Anderson's cluster bound for the Ising model in a tilted field on the infinite triangular lattice

Each site is bonded to its six nearest neighbours. With Pauli matrices, H = Σ J ZᵢZⱼ − Σ h Xᵢ − Σ b Zᵢ. Enclose the ground-state energy per site, e₀, for
  J = −1; h = 6; b = 2

Bounds are rounded outwards (lower ones down, upper ones up). Percentages come from the rounded numbers as printed.

The lattice contains a star with six arms, with bonds 1–2, 1–3, 1–4, 1–5, 1–6, 1–7. Let K be the same model on this cluster, with J = −3; h = 18 on site 1 and 3 elsewhere; b = 6 on site 1 and 1 elsewhere. Its couplings total ΣJ = −18, Σh = 36, Σb = 12, which is what H has for 6 sites, counting half of each bond at a site. The lattice's symmetries reach every site and every bond, so all copies of K add up to a multiple of H. Hence e₀ is at least K's lowest level divided by that number of sites.

No off-diagonal element is positive, so by Perron–Frobenius some ground state is nonnegative and has every symmetry. Up to the site permutations (2 3 4 5 6 7) and (2 3), the amplitudes (with their weights) are ψ₁ on ↑↑↑↑↑↑↑ (1), ψ₂ on ↓↑↑↑↑↑↑ (1), ψ₃ on ↑↓↑↑↑↑↑ (6), ψ₄ on ↓↓↑↑↑↑↑ (6), ψ₅ on ↑↓↓↑↑↑↑ (15), ψ₆ on ↓↓↓↑↑↑↑ (15), ψ₇ on ↑↓↓↓↑↑↑ (20), ψ₈ on ↓↓↓↓↑↑↑ (20), ψ₉ on ↑↓↓↓↓↑↑ (15), ψ₁₀ on ↓↓↓↓↓↑↑ (15), ψ₁₁ on ↑↓↓↓↓↓↑ (6), ψ₁₂ on ↓↓↓↓↓↓↑ (6), ψ₁₃ on ↑↓↓↓↓↓↓ (1), ψ₁₄ on ↓↓↓↓↓↓↓ (1). The weight w counts the configurations that share an amplitude. K is symmetric for the squared norm Σ wψ², and ⟨K⟩ = Σ wψ(Kψ)/Σ wψ². On the amplitudes, K acts as
  (Kψ)₁ = −30ψ₁ − 18ψ₂ − 18ψ₃
  (Kψ)₂ = −18ψ₁ + 18ψ₂ − 18ψ₄
  (Kψ)₃ = −3ψ₁ − 22ψ₃ − 18ψ₄ − 15ψ₅
  (Kψ)₄ = −3ψ₂ − 18ψ₃ + 14ψ₄ − 15ψ₆
  (Kψ)₅ = −6ψ₃ − 14ψ₅ − 18ψ₆ − 12ψ₇
  (Kψ)₆ = −6ψ₄ − 18ψ₅ + 10ψ₆ − 12ψ₈
  (Kψ)₇ = −9ψ₅ − 6ψ₇ − 18ψ₈ − 9ψ₉
  (Kψ)₈ = −9ψ₆ − 18ψ₇ + 6ψ₈ − 9ψ₁₀
  (Kψ)₉ = −12ψ₇ + 2ψ₉ − 18ψ₁₀ − 6ψ₁₁
  (Kψ)₁₀ = −12ψ₈ − 18ψ₉ + 2ψ₁₀ − 6ψ₁₂
  (Kψ)₁₁ = −15ψ₉ + 10ψ₁₁ − 18ψ₁₂ − 3ψ₁₃
  (Kψ)₁₂ = −15ψ₁₀ − 18ψ₁₁ − 2ψ₁₂ − 3ψ₁₄
  (Kψ)₁₃ = −18ψ₁₁ + 18ψ₁₃ − 18ψ₁₄
  (Kψ)₁₄ = −18ψ₁₂ − 18ψ₁₃ − 6ψ₁₄
For any positive ψ, the lowest level is a weighted average of the entry-by-entry ratios Kψ/ψ, as the overlap of ψ with that nonnegative ground state shows. So the least ratio is a lower bound (Barta). ψ = (87, 30, 35, 15, 15, 8, 7, 5, 4, 4, 3, 3, 2, 3) gives Kψ = (−3780, −1296, −1526, −630, −648, −340, −303, −204, −166, −142, −90, −129, −72, −108), so e₀ ≥ (−218/5)/6 = −109/15 ≥ −7.2667.

For an upper bound, give every site the unnormalized amplitudes (5, 2) on ↑, ↓, with ⟨Z⟩ = 21/29 and ⟨X⟩ = 20/29. With 3 bonds per site, e₀ ≤ −3·(21/29)·(21/29) − 6·(20/29) − 2·(21/29) = −6021/841 ≤ −7.1593.

Hence −7.2667 ≤ e₀ ≤ −7.1593, a gap of 1.5% of the trial energy's depth below the spectrum's mean (at 0).